Spin conditions in density-matrix bounds: nitrophosphaethyne (CNO₂P) with C–P at 3.1 Å, (6e, 6o)

The model geometry is planar C2v, with these bond lengths in Å: C–P 1.56; C–N 1.37; each N–O 1.22. Angles: P–C–N 180°, O1–N–C 117°. From there C–P is set to 3.1 Å, the pieces moving rigidly. H is the Coulomb Hamiltonian of 6 electrons in the 6 natural orbitals of a CASSCF/6-31G solution, averaged equally over ³B₂ and ¹A₁, with 19 inner orbitals (11 a₁, 1 a₂, 2 b₁, 5 b₂) kept full. This finite model is defined by its integrals in double precision, and its lower bounds say nothing about the continuum.

Orbitals (C2v labels; main atomic weights):
1 (a₁): σ(C–P); C 2s 51%, C 2p 31%
2 (b₁): π(C–P); P 3p 50%, C 2p 44%
3 (b₂): P 3p
4 (b₁): π*(C–P); P 3p 50%, C 2p 44%
5 (a₁): σ*(C–P); P 3p 86%, C 2s 9%
6 (b₂): C 2p

The determinant Φ with occupations |221010⟩ and unpaired spins up lies at −582.0805 hartree. E is H's lowest triplet eigenvalue, in millihartree (mEh) from there, and −E will be called the correlation energy. How much does each way of imposing the spin tighten the lower bound, and can the bounds order the triplet and the singlet of this H?

Energy bounds are rounded outwards (lower ones down, upper ones up). The gaps and percentages that follow come from the printed numbers.

⟨H⟩ is linear in the one- and two-electron density matrices (the moments), so its minimum under conditions that every state obeys is a lower bound, here certified in interval arithmetic. The minimizing moments are called the optimum. With annihilators a, occupations n = a†a and their total N, ⟨B†B⟩ ≥ 0 for any linear combination B of monomials aa (D), a†a† (Q) or a†a (G). For aaa (T1) or a†aa (T2), the three-electron terms cancel in ⟨B†B + BB†⟩ ≥ 0. T2′ is ⟨B†B + CC†⟩ ≥ 0, where C is of type a†aa and B adds single annihilators to it.

Full CI (48 ³B₂ functions) gives a state Ψ with the leading weights |221010⟩ 0.340, |211110⟩ 0.276, |201210⟩ 0.260, |121020⟩ 0.027, |111120⟩ 0.026, |101220⟩ 0.022 and occupations 1.859, 1.088, 0.988, 0.912, 1.069, 0.085. With such a weight, Φ may lie well above the Hartree–Fock determinant, which would make relative gaps look smaller. Ψ proves E ≤ −216.357 and is numerically exact, so a lower bound's gap to that is its own slack. The lowest singlet (¹A₁, led by |111111⟩ 0.183, |121011⟩ 0.173) is at most −202.645, the lowest quintet (⁵B₂, led by |211110⟩ 0.888, |111120⟩ 0.064) is at most −217.2 and the lowest septet (⁷A₁, led by |111111⟩ 1.00) is at most −183.9.

With only ⟨X(N − 6)⟩ = 0, for X = 1 or a†a, every spin is admitted, so the quintet caps the bound at −217.2. ⟨X(S_z − 1)⟩ = 0 admits every S ≥ 1, so the quintet caps that bound at −217.2. ⟨S²⟩ = 2 on spin-averaged moments admits mixtures, such as 2/3 singlet and 1/3 quintet (2/3×0 + 1/3×6 = 2). Those trial states give 2/3×(−202.645) + 1/3×(−217.2) ≈ −207.5, which is above E, so this mixture does no harm. One can also fix ⟨S²⟩ together with any S_z of the triplet. In the top component, S_z = 1, which is Ψ's and has 4 ↑ and 2 ↓ electrons, ⟨S₋S₊⟩ = 2 − 1×2 = 0, so ⟨XS₊⟩ = 0 as well.

Lower bounds on E, with gaps over the correlation energy:
imposed | moments | DQG | DQG+T1 | DQG+T1+T2′ | seconds | ⟨S²⟩ at DQG
no spin | 120 | −228.59 (5.7%) | −219.73 (1.6%) | −217.748 (0.64%) | 0.1/0.2/0.7 | 1.56
S², averaged | 120 | −228.54 (5.6%) | −219.67 (1.5%) | −217.466 (0.51%) | 0.1/0.2/0.7 | 2.00
S_z = 1 alone | 276 | −225.90 (4.4%) | −218.182 (0.84%) | −217.391 (0.48%) | 0.3/0.5/2.2 | 3.32
S², S_z = 0 | 276 | −228.35 (5.5%) | −219.36 (1.4%) | −217.408 (0.49%) | 0.3/0.5/2.0 | 2.00
S², S_z = 1, S₊ | 276 | −224.23 (3.6%) | −216.904 (0.25%) | −216.473 (0.054%) | 0.3/0.6/2.5 | 2.00

The top component closes 35% of the averaged DQG gap.

With S_z = 1 alone, the DQG optimum breaks ⟨XS₊⟩ = 0 for X = a†₅↓a₅↑.
term of XS₊ | Ψ | that optimum
a†₁↑a†₅↓a₅↑a₁↓ | 0.000 | −0.017
a†₂↑a†₅↓a₅↑a₂↓ | −0.066 | 0.074
a†₃↑a†₅↓a₅↑a₃↓ | 0.071 | 0.151
a†₄↑a†₅↓a₅↑a₄↓ | −0.072 | 0.045
n₅↓ − n₅↑n₅↓ | 0.066 | 0.156
a†₅↓a†₆↑a₆↓a₅↑ | 0.001 | −0.004
sum | 0.000 | 0.405

Even in the top component, the DQG optimum violates T1, for example on orbitals 1 [σ(C–P)] and 5 [σ*(C–P)]. Take B₁ = a₅↑a₁↓a₁↑ and B₂ = a₅↓a₅↑a₁↑ (braces are anticommutators).
rounded mean of | Ψ | DQG
{B₁†, B₁} = n₁↑n₁↓n₅↑ + (1−n₁↑)(1−n₁↓)(1−n₅↑) = 1 − n₁↑ − n₁↓ − n₅↑ + n₁↑n₁↓ + n₁↑n₅↑ + n₁↓n₅↑ | 0.825 | 0.744
{B₂†, B₂} = n₁↑n₅↑n₅↓ + (1−n₁↑)(1−n₅↑)(1−n₅↓) | 0.070 | 0.035
{B₁†, B₂} = −[n₁↑n₅↑ − (1−n₁↑)(1−n₅↑)]a†₁↓a₅↓ = (1 − n₁↑ − n₅↑)a†₁↓a₅↓ | 0.239 | 0.213
In the last column the cross term's size exceeds the Cauchy–Schwarz limit √(0.744×0.035) = 0.161. For B = B₁ − 3B₂, ⟨B†B + BB†⟩ = 0.744 + 9×0.035 − 6×0.213 = −0.219, against 0.021 in Ψ. Alone, this 2×2 block gives E ≥ −223.91, closing 4.1% of the gap.

There too, the DQG optimum violates T2, for example on orbitals 1 [σ(C–P)] and 5 [σ*(C–P)]. Take B₁ = a†₅↓a₅↑a₁↑ and B₂ = a†₁↓a₅↑a₁↑.
rounded mean of | Ψ | DQG
{B₁†, B₁} = n₁↑n₅↑(1−n₅↓) + (1−n₁↑)(1−n₅↑)n₅↓ = n₅↓ + n₁↑n₅↑ − n₁↑n₅↓ − n₅↑n₅↓ | 0.825 | 0.749
{B₂†, B₂} = n₁↑(1−n₁↓)n₅↑ + (1−n₁↑)n₁↓(1−n₅↑) | 0.070 | 0.040
{B₁†, B₂} = −[n₁↑n₅↑ − (1−n₁↑)(1−n₅↑)]a†₁↓a₅↓ = (1 − n₁↑ − n₅↑)a†₁↓a₅↓ | 0.239 | 0.213
In the last column the cross term's size exceeds the Cauchy–Schwarz limit √(0.749×0.040) = 0.173. For B = B₁ − 3B₂, ⟨B†B + BB†⟩ = 0.749 + 9×0.040 − 6×0.213 = −0.169, against 0.021 in Ψ. Alone, this 2×2 block gives E ≥ −224.10, closing 1.7% of the gap.

With averaged moments, the DQG optimum violates T1, for example on orbitals 1 [σ(C–P)] and 5 [σ*(C–P)]. Take B₁ = a₅↑a₁↓a₁↑ and B₂ = a₅↓a₅↑a₁↑.
rounded mean of | averaged Ψ | DQG
{B₁†, B₁} = n₁↑n₁↓n₅↑ + (1−n₁↑)(1−n₁↓)(1−n₅↑) = 1 − n₁↑ − n₁↓ − n₅↑ + n₁↑n₁↓ + n₁↑n₅↑ + n₁↓n₅↑ | 0.458 | 0.386
{B₂†, B₂} = n₁↑n₅↑n₅↓ + (1−n₁↑)(1−n₅↑)(1−n₅↓) | 0.042 | −0.001
{B₁†, B₂} = −[n₁↑n₅↑ − (1−n₁↑)(1−n₅↑)]a†₁↓a₅↓ = (1 − n₁↑ − n₅↑)a†₁↓a₅↓ | 0.138 | 0.106
The last column's −0.001 for B₂ is already impossible, and the cross term makes it worse. For B = B₁ − 3B₂, ⟨B†B + BB†⟩ = 0.386 − 9×0.001 − 6×0.106 = −0.259, against 0.008 in the averaged Ψ.

The singlet is bounded with averaged moments and ⟨S²⟩ = 0. With the top component's bounds and the two trial energies, that encloses its height above the triplet.
conditions | singlet ≥ | at least | at most
DQG | −212.79 | −212.79 − (−216.357) = 3.567 | −202.645 − (−224.23) = 21.585
DQG+T1 | −203.736 | −203.736 − (−216.357) = 12.621 | −202.645 − (−216.904) = 14.259
DQG+T1+T2′ | −203.162 | −203.162 − (−216.357) = 13.195 | −202.645 − (−216.473) = 13.828
DQG proves that the triplet is the lower of the two in these orbitals, and the last rung pins the splitting to a width of 0.633, or 4.6% of the trial energies' difference.